Two-dimensional He⁺ in an anisotropic trap, odd in z: bounding the mean radius from both sides by a moment bootstrap

An electron moves in the xz plane at distance r from a charge 2 fixed at the origin, and at distance ρ from the z axis. A harmonic trap centred on the origin has frequency 4 along z and 1.5 across. E is the lowest level that is odd in z. In atomic units
  H = −∇²/2 + V, with V = −2/r + 9ρ²/8 + 8z².
Take it as known from a trial state that E ≤ 3.30835. The trial state's other means are not bounds, however. The task is to bound the mean radius in the exact state, without a basis set.

The configurations are 0 ≤ ρ ≤ r, and V = −2/r + 8r² − 55ρ²/8. The lowest state is unique and has no nodes beyond those that its symmetry forces, so it is χ times a function of r and ρ², where χ = z. As ∇²χ = 0, ∇²(χf) = χΔf, where Δf = ∇²f + 2∇χ·∇f/χ. Then, off the axis,
  |∇r|² = 1, |∇ρ|² = 1, ∇r·∇ρ = ρ/r, Δr = 3/r, Δρ = 0.
The quantity to bound is the mean of O = r. In the trial state, which comes from a large variational calculation, this mean is about 0.639 (computed).

Let ψ be the lowest state, ⟨X⟩ the mean of X with weight |ψ|², and g = ∇ ln(ψ/χ). For any function f, ⟨f(H − E)⟩ = 0, which after integrating by parts reads
  ⟨f|g|²/2 + f(V − E) − Δf/4⟩ = 0.
For any vector field Y, integrating by parts gives
  ⟨Y·g + div Y/2⟩ = 0,
where div includes the weight |χ|², so that div(h∇v) = ∇h·∇v + hΔv. Here Y and ∇f must stay bounded near the charges, have no jumps, and grow at most like a power, so that no boundary term is left. The bootstrap keeps a few of these identities, forgets that they come from a wave function, and allows any probability distribution of the configuration and of g that satisfies them. The bound is the most extreme mean of any allowed distribution. An identity that this distribution already satisfies can't improve it alone. One that it violates may not either, if other distributions tie with it. To prove a bound, add the identities with multipliers, so that f and Y become sums, and κ multiplies the virial theorem, ⟨|g|²/2 − V′/2⟩ = 0, where V′ is the derivative of V with respect to a dilation, which multiplies each term by its degree in length. Completing the square in g gives
  ⟨f(V − E) − κV′/2 − Δf/4 + div Y/2 − |Y|²/(2(f + κ))⟩ ≤ 0, provided that f ≥ 0 and f + κ ≥ 0.
As f ≥ 0, this stays true with E raised to 3.30835. Call the function in these brackets U. Then if O + U ≥ C everywhere, ⟨O⟩ ≥ C, and if O − U ≤ C everywhere, ⟨O⟩ ≤ C. “Proved” means that this was verified rigorously for all configurations by Bernstein subdivision. Proved bounds are rounded outwards. Limits are for ε → 0⁺, and a vanishing probability can still add to a mean that is large there. The distributions are rounded, so they meet even the kept identities only to within about 3% of their terms.

Each round scans a list of 17 simple identities for single additions, taking each f with its matching Y. It also looks for groups, by adding all the identities up to some degree and, if they gain, dropping the least useful in turn. It sets aside additions that gain too little, are numerically doubtful, or would bring more than 6 new identities or 14 in all. Of the rest it keeps the one with the largest estimate of ln(old gap/new gap)/(n + 1), even if another has a better bound. Here n is the number of identities added, and the gap is to the trial state's mean of O. Any other additions shown are picked afterwards, and only if their bounds are worse and don't nearly tie. The tests on the distributions also come afterwards, and play no part in the choice.

First the lower bound. Start with (1) and (2):
  (1) f = 1: ⟨|g|²⟩/2 − 2⟨1/r⟩ + 8⟨r²⟩ − 55⟨ρ²⟩/8 − E = 0.
  (2) Y = ∇r: ⟨∇r·g⟩ + 3⟨1/r⟩/2 = 0.
With f = 0.02 and Y = 0.1∇r, ⟨O⟩ ≥ 0.34 is proved.

Round 1. Some of the candidate identities:
  (3) f = r: ⟨r|g|²⟩/2 − 3⟨1/r⟩/4 − 2 + 8⟨r³⟩ − 55⟨rρ²⟩/8 − E⟨r⟩ = 0.
  (4) The virial theorem, from ⟨[H, G]⟩ = 0 for the generator G of dilations: ⟨|g|²⟩/2 − ⟨1/r⟩ − 8⟨r²⟩ + 55⟨ρ²⟩/8 = 0.
  (5) Y = ρ∇ρ: ⟨ρ∇ρ·g⟩ + 1/2 = 0.
  (6) Y = r∇r: ⟨r∇r·g⟩ + 2 = 0.
Adding identities to those kept so far would give (computed):
  (5): ⟨O⟩ ≥ 0.381
  (4): ⟨O⟩ ≥ 0.488
  (3), (4) and (6): ⟨O⟩ ≥ 0.602
  (6): ⟨O⟩ ≥ 0.385
Keep (3), (4) and (6). Leaving one of them out would give, for example (computed):
  (3) and (4) alone: ⟨O⟩ ≥ 0.513
  (3) and (6) alone: ⟨O⟩ ≥ 0.436
With f = 0.014 + 0.032r, Y = (0.08 + 0.3r)∇r and κ = 0.05, ⟨O⟩ ≥ 0.601 is proved.
The allowed distribution with the smallest ⟨O⟩ is about this one (computed), which no wave function has:
  probability 0.562 at r = 0.68, ρ = 0 (along the axis), with g = −3.31∇r
  probability 0.4 at r = 0.35, ρ = 0 (along the axis), with g = −2.46∇r
  probability 0.038 at r = 2.1, ρ = 2.1 (perpendicular to the axis), with g = −5.41∇r

Round 2. Some of the candidate identities, tested on this distribution with E = 3.30835:
  (7) Y = rρ∇ρ: ⟨rρ∇ρ·g⟩ + ⟨r⟩/2 + ⟨ρ²/r⟩/2 = 0.
    Here the left side is −0.907 + 0.301 + 0.040 ≈ −0.566.
  (5) as above.
    Here the left side is −0.432 + 0.500 ≈ 0.068.
Adding identities to those kept so far would give (computed):
  (7): ⟨O⟩ ≥ 0.616
  (5): ⟨O⟩ ≥ 0.604
Keep (7). With f = 0.0448 + 0.0234r, Y = (0.116 + 0.366r)∇r − 0.035rρ∇ρ and κ = 0.05, ⟨O⟩ ≥ 0.615 is proved.

Round 3. Some of the candidate identities:
  (8) f = r²: ⟨r²|g|²⟩/2 − 2 − 2⟨r⟩ + 8⟨r⁴⟩ − 55⟨r²ρ²⟩/8 − E⟨r²⟩ = 0.
  (9) Y = ρ²∇r: ⟨ρ²∇r·g⟩ + 5⟨ρ²/r⟩/2 = 0.
  (10) f = ρ²: ⟨ρ²|g|²⟩/2 − 1/2 − 2⟨ρ²/r⟩ + 8⟨r²ρ²⟩ − 55⟨ρ⁴⟩/8 − E⟨ρ²⟩ = 0.
Adding identities to those kept so far would give (computed):
  (5) and (8): ⟨O⟩ ≥ 0.6256
  (9): no gain (meaning under about 1% of what is left to gain)
  (9) and (10): ⟨O⟩ ≥ 0.6210
Keep (5) and (8). Leaving one of them out would give, for example (computed):
  (8) alone: ⟨O⟩ ≥ 0.6166
  (5) alone: no gain
With f = 0.2177 − 0.008r + 0.003r², Y = (0.32 + 0.813r)∇r + (−0.2ρ − 0.12rρ)∇ρ and κ = 0.05, ⟨O⟩ ≥ 0.6252 is proved.
The allowed distribution with the smallest ⟨O⟩ is about this one (computed), which no wave function has:
  probability 0.54 at r = 0.405, ρ = 0 (along the axis), with g = −2.45∇r
  probability 0.24 at r = 0.97, ρ = 0 (along the axis), with g = −4.22∇r
  probability 0.22 at r = 0.81, ρ = 0.81 (perpendicular to the axis), with g = −3.72∇r + 0.91∇ρ
  probability 0.097ε at r = ε, ρ = 0 (at the origin, along the axis), with g = −1.2∇r

Round 4. Some of the candidate identities, tested on this distribution with E = 3.30835:
  (9) as above.
    Here the left side is −0.406 + 0.446 ≈ 0.040.
  (11) Y = rρ²∇r: ⟨rρ²∇r·g⟩ + 3⟨ρ²⟩ = 0.
    Here the left side is −0.329 + 0.433 ≈ 0.104.
  (10) as above.
    Here the left side is 0.570 − 0.500 − 0.356 + 0.758 − 0.651 − 0.478 ≈ −0.657.
  (12) Y = r²∇r: ⟨r²∇r·g⟩ + 5⟨r⟩/2 = 0.
    Here the left side is −1.58 + 1.57 ≈ −0.01.
Adding identities to those kept so far would give (computed):
  (9): no gain
  (11): ⟨O⟩ ≥ 0.6264
  (9), (10) and (12): ⟨O⟩ ≥ 0.6292
Keep (9), (10) and (12). Leaving one of them out would give, for example (computed):
  (10) and (12) alone: ⟨O⟩ ≥ 0.6266
  (9) and (10) alone: ⟨O⟩ ≥ 0.6278
With f = 0.45292 − 0.003r + 0.03r² − 0.029ρ², Y = (0.643 + 1.445r + 0.3r² − 0.2ρ²)∇r + (−0.6ρ − 0.19rρ)∇ρ and κ = 0.06, ⟨O⟩ ≥ 0.6288 is proved.

Now the upper bound. Start with (1) and (2).
With f = 0.2 and Y = 0.3∇r, ⟨O⟩ ≤ 1.98 is proved.

Round 1. Adding identities to those kept so far would give (computed):
  (5) and (6): ⟨O⟩ ≤ 0.83
  (4): ⟨O⟩ ≤ 1.54
  (6): no gain
  (5): ⟨O⟩ ≤ 1.53
Keep (5) and (6). With f = 0.35 and Y = (0.47 + 0.9r)∇r − 0.85ρ∇ρ, ⟨O⟩ ≤ 0.834 is proved.
The allowed distribution with the largest ⟨O⟩ is about this one (computed), which no wave function has:
  probability 0.76 at r = 0.66, ρ = 0.01 (at 1° to the axis), with g = −3.04∇r + 0.024∇ρ
  probability 0.24 at r = 1.35, ρ = 1.35 (perpendicular to the axis), with g = −4.81∇r + 3.28∇ρ
  probability 0.44ε at r = ε, ρ = 0 (at the origin, along the axis), with g = −1.34∇r

Round 2. Some of the candidate identities, tested on this distribution with E = 3.30835:
  (3) as above.
    Here the left side is 2.70 − 1.33 − 2.00 + 6.47 − 4.06 − 2.73 ≈ −0.95.
  (7) as above.
    Here the left side is −0.669 + 0.413 + 0.162 ≈ −0.094.
  (12) as above.
    Here the left side is −1.68 + 2.06 ≈ 0.38.
  (4) as above.
    Here the left side is 3.79 − 1.77 − 6.15 + 3.01 ≈ −1.12.
  (8) as above.
    Here the left side is 2.04 − 2.00 − 1.65 + 7.53 − 5.48 − 2.54 ≈ −2.10.
  (10) as above.
    Here the left side is 0.51 − 0.50 − 0.65 + 6.38 − 5.48 − 1.45 ≈ −1.19.
  (9) as above.
    Here the left side is −0.669 + 0.810 ≈ 0.141.
Adding identities to those kept so far would give (computed):
  (3), (7) and (12): ⟨O⟩ ≤ 0.653
  (4): ⟨O⟩ ≤ 0.786
  (8) and (12): ⟨O⟩ ≤ 0.797
  (9) and (10): ⟨O⟩ ≤ 0.825
  (3): no gain
Keep (3), (7) and (12). Leaving one of them out would give, for example (computed):
  (3) and (7) alone: no gain
  (3) and (12) alone: no gain
With f = 0.0624 + 0.3r and Y = (0.243 + 0.2r + 1.2r²)∇r + (−0.06ρ − 0.8rρ)∇ρ, ⟨O⟩ ≤ 0.6533 is proved.

Round 3. Adding identities to those kept so far would give (computed):
  (8): ⟨O⟩ ≤ 0.6469
  (4): ⟨O⟩ ≤ 0.6503
  (9) and (10): ⟨O⟩ ≤ 0.6519
Keep (8). With f = 0.1898 + 0.292r + 0.008r² and Y = (0.4014 + 0.53r + 1.3r²)∇r + (−0.2184ρ − 0.9rρ)∇ρ, ⟨O⟩ ≤ 0.6473 is proved.
The allowed distribution with the largest ⟨O⟩ is about this one (computed), which no wave function has:
  probability 0.32 at r = 0.49, ρ = 0 (along the axis), with g = −2.91∇r
  probability 0.27 at r = 0.88, ρ = 0.87 (at 81° to the axis), with g = −4.14∇r + 1.94∇ρ
  probability 0.22 at r = 0.28, ρ = 0 (along the axis), with g = −2.39∇r
  probability 0.19 at r = 1.02, ρ = 0 (along the axis), with g = −4.63∇r

Round 4. Some of the candidate identities, tested on this distribution with E = 3.30835:
  (4) as above.
    Here the left side is 4.70 − 1.93 − 4.01 + 1.40 ≈ 0.16.
  (9) as above.
    Here the left side is −0.454 + 0.581 ≈ 0.127.
  (13) Y = r³∇r: ⟨r³∇r·g⟩ + 3⟨r²⟩ = 0.
    Here the left side is −1.46 + 1.50 ≈ 0.04.
Adding identities to those kept so far would give (computed):
  (4): ⟨O⟩ ≤ 0.6454
  (9): no gain
  (13): ⟨O⟩ ≤ 0.6451
Keep (13). With f = 0.2334 + 0.234r + 0.04r² and Y = (0.4326 + 0.58r + 1.24r² + 0.06r³)∇r + (−0.258ρ − 0.89rρ)∇ρ, ⟨O⟩ ≤ 0.6454 is proved.

Together, 0.6288 ≤ ⟨O⟩ ≤ 0.6454.